Spectral gap of a quantum graph with seven vertices and 14 wires

The wires are AB, AG, BE, BG, CF, DG, EF of length 1; AC, AD, AF, BC, BD, CD, CE of length 2. The Hamiltonian is −d²/dx², with ψ continuous and outgoing slopes that add up to zero at each vertex, so λ₁ = 0. Bound the gap λ₂. Does deleting a wire raise it or lower it?

Bounds are rounded outwards (lower ones down, upper ones up). Percentages and ratios come from the printed bounds.

No single cut disconnects the graph, so rearrangement compares it with a ring of the same length 21: λ₂ ≥ 4π²/441 ≥ 0.0895.

From above, take ψ linear on each wire, with A = 4, B = 2, C = −7, D = 10, E = −9, F = −10, G = 8.

wire | ℓ | ∫ψ′² | ∫ψ | ∫ψ²
AB | 1 | 4 | 3 | 28/3
AC | 2 | 121/2 | −3 | 74/3
AD | 2 | 18 | 14 | 104
AF | 2 | 98 | −6 | 152/3
AG | 1 | 16 | 6 | 112/3
BC | 2 | 81/2 | −5 | 26
BD | 2 | 32 | 12 | 248/3
BE | 1 | 121 | −7/2 | 67/3
BG | 1 | 36 | 5 | 28
CD | 2 | 289/2 | 3 | 158/3
CE | 2 | 2 | −16 | 386/3
CF | 1 | 9 | −17/2 | 73
DG | 1 | 4 | 9 | 244/3
EF | 1 | 1 | −19/2 | 271/3
all | 21 | 1173/2 | 1/2 | 811

With its mean removed, λ₂ ≤ (1173/2)/(811 − (1/2)²/21) = 49266/68123 ≤ 0.7232.

On all such functions, ∫ψ′² − 0.72∫ψ² has the diagonal (1.58, 2.32, 0.84, 0.82, 1.54, 1.54, 2.28) and the off-diagonals −1.12 for ℓ = 1 and −0.74 for ℓ = 2. Of its pivots 1.58, 1.53, −0.554, 7.64, 1.79, 1.81, 0.035, one is negative, so these functions' gap exceeds 0.72. The rest of a general ψ vanishes at the vertices, adds its energy without a cross term, and costs at least π²/4. By Cauchy–Schwarz, 1/λ₂ ≤ 1/0.72 + 4/π², so λ₂ ≥ 0.5573. Dividing the wires into equal elements, the same two arguments give:

length | nodes | lower | upper | width/upper | time
1 | 14 | 0.621 | 0.664 | 6.5% | 2 ms
1/2 | 35 | 0.627 | 0.638 | 1.7% | 2 ms
1/4 | 77 | 0.6289 | 0.6315 | 0.41% | 6 ms
1/8 | 161 | 0.62931 | 0.62995 | 0.10% | 20 ms

On a wire of length ℓ, a solution of energy k² is fixed by its end values, which allows an exact count. The number of levels below k² is Σ⌊kℓ/π⌋ plus the number of negative Gaussian pivots of the vertex matrix with diagonal Σ cot kℓ and off-diagonals −1/sin kℓ.

Here every kℓ is below π, so only the pivots count.

k | pivots, A to G | count
0.79336 | 1.92, 1.90, −1.18, 6.98, 2.14, 2.07, 0.00015 | 1
0.79337 | 1.92, 1.90, −1.18, 6.98, 2.14, 2.07, −0.00022 | 2

The count alone gives 0.629420 ≤ λ₂ ≤ 0.629436, and its lower bound is 7.0 times the first one.

Deleting a wire removes both a connection and some length. The same count is repeated for each wire.

deleted | trial ψ at its vertices | new λ₂ ≥ | new λ₂ ≤ | change of midpoint
CD | −7, 10 | 0.49588 | 0.49589 | −21%
AF | 4, −10 | 0.54994 | 0.54995 | −13%
AC | 4, −7 | 0.57074 | 0.57075 | −9.3%
BE | 2, −9 | 0.42221 | 0.42222 | −33%
BC | 2, −7 | 0.59215 | 0.59216 | −5.9%
BD | 2, 10 | 0.65090 | 0.65091 | +3.4%
AD | 4, 10 | 0.67978 | 0.67979 | +8.0%
BG | 2, 8 | 0.58550 | 0.58551 | −7.0%
AG | 4, 8 | 0.61216 | 0.61217 | −2.7%
CF | −7, −10 | 0.64014 | 0.64015 | +1.7%
AB | 4, 2 | 0.62757 | 0.62758 | −0.29%
CE | −7, −9 | 0.74123 | 0.74125 | +18%
DG | 10, 8 | 0.65135 | 0.65136 | +3.5%
EF | −9, −10 | 0.67917 | 0.67919 | +7.9%

Among these, the largest rise is 18%, for CE, and the largest fall is 33%, for BE.